Ground-state bootstrap of two coupled Kerr oscillators and one linear mode with two- and three-photon driving

Bosonic modes a, b and c have, with no cut-off on the number of quanta,
  H = a†²a² + a†a + 0.5(a†² + a²) + 2b†²b² − b†b + 0.25(b†³ + b³) + c†c − 0.25(a†²b + b†a²) − 0.5(b†c + c†b).
Bound its lowest eigenvalue E₀ on both sides.

Bounds, including derived ones, are rounded outwards (lower ones down, upper ones up). Widths, growth factors and percentages come from the printed numbers.

Means are taken in a ground state, averaged over a → −a and complex conjugation, so they are real. The equations of motion are
  [a, H] = 2a†a² − 0.5a†b + a† + a
  [b, H] = 4b†b² − 0.25a² + 0.75b†² − b − 0.5c
  [c, H] = −0.5b + c
Stationarity, ⟨[O, H]⟩ = 0, gives
  O = b: 4⟨b†b²⟩ − 0.25⟨a²⟩ + 0.75⟨b²⟩ − ⟨b⟩ − 0.5⟨c⟩ = 0
  O = c: −0.5⟨b⟩ + ⟨c⟩ = 0
  O = a²: 4⟨a†a³⟩ − ⟨a†ab⟩ + 4⟨a²⟩ + 2⟨a†a⟩ − 0.5⟨b⟩ + 1 = 0
  O = b²: 8⟨b†b³⟩ − 0.5⟨a²b⟩ + 1.5⟨b†b²⟩ + 2⟨b²⟩ − ⟨bc⟩ + 1.5⟨b⟩ = 0
  O = c²: −⟨bc⟩ + 2⟨c²⟩ = 0
No operator lowers the ground energy, so ⟨O†[H, O]⟩ ≥ 0:
  O = a: −2⟨a†²a²⟩ + 0.5⟨b†a²⟩ − ⟨a²⟩ − ⟨a†a⟩ ≥ 0
  O = a†: 2⟨a†²a²⟩ − 0.5⟨b†a²⟩ + ⟨a²⟩ + 5⟨a†a⟩ + 1 ≥ 0
  O = b: −4⟨b†²b²⟩ + 0.25⟨b†a²⟩ − 0.75⟨b³⟩ + ⟨b†b⟩ + 0.5⟨c†b⟩ ≥ 0
  O = b†: 4⟨b†²b²⟩ − 0.25⟨b†a²⟩ + 0.75⟨b³⟩ + 7⟨b†b⟩ − 0.5⟨c†b⟩ − 1 ≥ 0
  O = a†a: ⟨b†a²⟩ − 2⟨a²⟩ ≥ 0
  O = a†b: 2⟨a†²b†a²b⟩ − 4⟨a†b†²ab²⟩ + 0.25⟨a†b†a³⟩ − 0.5⟨b†²a²b⟩ − 0.75⟨a†ab³⟩ + ⟨b†a²b⟩ + 6⟨a†b†ab⟩ + 0.5⟨a†c†ab⟩ − 4⟨b†²b²⟩ + 0.25⟨b†a²⟩ − 0.75⟨b³⟩ + 2⟨b†b⟩ + 0.5⟨c†b⟩ ≥ 0

For a short certificate, H equals −1.64 + Σ v†Gv, where the positive pivots of G's Gaussian elimination show that it is a sum of squares:
  v = (b², a², c, b†b, b, b†, 1), G = [0.919, 0, 0, 0, 0.0375, 0.25, −0.0088; 0, 1, 0, 0, −0.25, 0, 0.2554; 0, 0, 1, 0, −0.5, 0, 0; 0, 0, 0, 1.081, −0.06095, 0.02345, −1.235; 0.0375, −0.25, −0.5, −0.06095, 0.31923, 0.0088, 0.0056; 0.25, 0, 0, 0.02345, 0.0088, 0.06977, −0.02905; −0.0088, 0.2554, 0, −1.235, 0.0056, −0.02905, 1.50374], pivots ≈ 0.92, 1.0, 1.0, 1.1, 0.0018, 0.0012, 0.027
    v†Gv = a†²a² + 2b†²b² − 0.25(a†²b + b†a²) + 0.25(b†³ + b³) + 0.2554(a†² + a²) − b†b − 0.5(b†c + c†b) + c†c + 1.57351
  v = (a, a†), G = [0.93351, 0.2446; 0.2446, 0.06649], pivots ≈ 0.93, 0.0024
    v†Gv = 0.2446(a†² + a²) + a†a + 0.06649
So E₀ ≥ −1.64. With squares only, the optimum has ⟨(b†b − 1)(b†b − 2)⟩ = −0.11, which no whole number of quanta allows. Imposing the sign of such products, near the mean numbers that diagonalization gives for the Kerr modes and their total, closes 18% of its distance from the best upper bound found below.

By themselves, squares O†O with O above weight 2 add nothing, since their leading terms can't cancel. They count in the rows that impose both ⟨O†O⟩ ≥ 0 and ⟨O†[H, O]⟩ ≥ 0, which do not use the products. The weights are 1 for a and b and 2 for c. The table has the least and greatest ⟨H⟩ that the constraints allow, for all O up to a weight, from exactly checked semidefinite duals. The width between them is relative to 1.01, the best upper bound's gain over the best coherent state, whose energy is about −0.337.

constraints | free moments | lower | upper | width | seconds
squares only | 32 | −1.571 | none | — | 0.03
squares and such products | 32 | −1.532 | none | — | 0.08
both, weight 2 | 42 | −1.571 | −0.241 | 1.3 | 0.08
both, weight 3 | 144 | −1.410 | −0.570 | 0.83 | 5
both, weight 4 | 359 | −1.3487033 | −1.336 | 0.013 | 79

A trial state with 18 oscillator states a mode gives E₀ ≤ −1.3487016. With constraints left out at weight 3, each bound's distance from the opposite end of the best interval, [−1.3487033, −1.3487016], grows by the factor in brackets:

restriction | lower | upper
O above weight 2 only annihilates | −1.534 (×3.0) | −0.337 (×1.3)
O above weight 2 has at most one creation operator | −1.447 (×1.6) | −0.378 (×1.2)
no O above weight 2 mixes modes | −1.416 (×1.1) | −0.563 (×1.0)
⟨O†[H, O]⟩ ≥ 0 only to weight 2, stationarity kept | −1.410 (×1.0) | −0.378 (×1.2)
⟨O†O⟩ only to weight 2 | −1.571 (×3.6) | −0.395 (×1.2)

With ⟨H⟩ at most the trial state's energy, the constraints bound other means, beside uncertified values.

mean of | certified at weight 3 | an optimum with squares only
a†a | [0.0812, 0.0841] | 0.093
b†b | [0.953, 1.004] | 1.13
c†c | [0.0525, 0.0579] | 0.28
a†²a² | [0.0871, 0.0898] | 0.10
a†² + a² | [−0.5595, −0.5518] | −0.57
a†b†ab | [0.0659, 0.0717] | 0.10

The best coherent state, rounded to a = 0.4i, b = −0.7 and c = −0.3, gives E₀ ≤ −0.331. On the Fock states |0, 0, 1⟩, |0, 1, 0⟩, |0, 4, 0⟩, |2, 0, 0⟩, |2, 1, 0⟩,
  H = [1, −0.5, 0, 0, 0; −0.5, −1, 0.5√6, −0.25√2, 0.5√2; 0, 0.5√6, 20, 0, 0; 0, −0.25√2, 0, 4, 0; 0, 0.5√2, 0, 0, 3],
and the vector (0.22, 1, −0.06, 0.07, −0.16) gives E₀ ≤ −1.317. The ratio ⟨a†²a²⟩/⟨a†a⟩² is in [12.3, 13.7], so the quanta are bunched. The variance of a + a† is in [0.602, 0.617], below the vacuum's 1. The covariance of a†a and b†b is negative, in [−0.019, −0.005].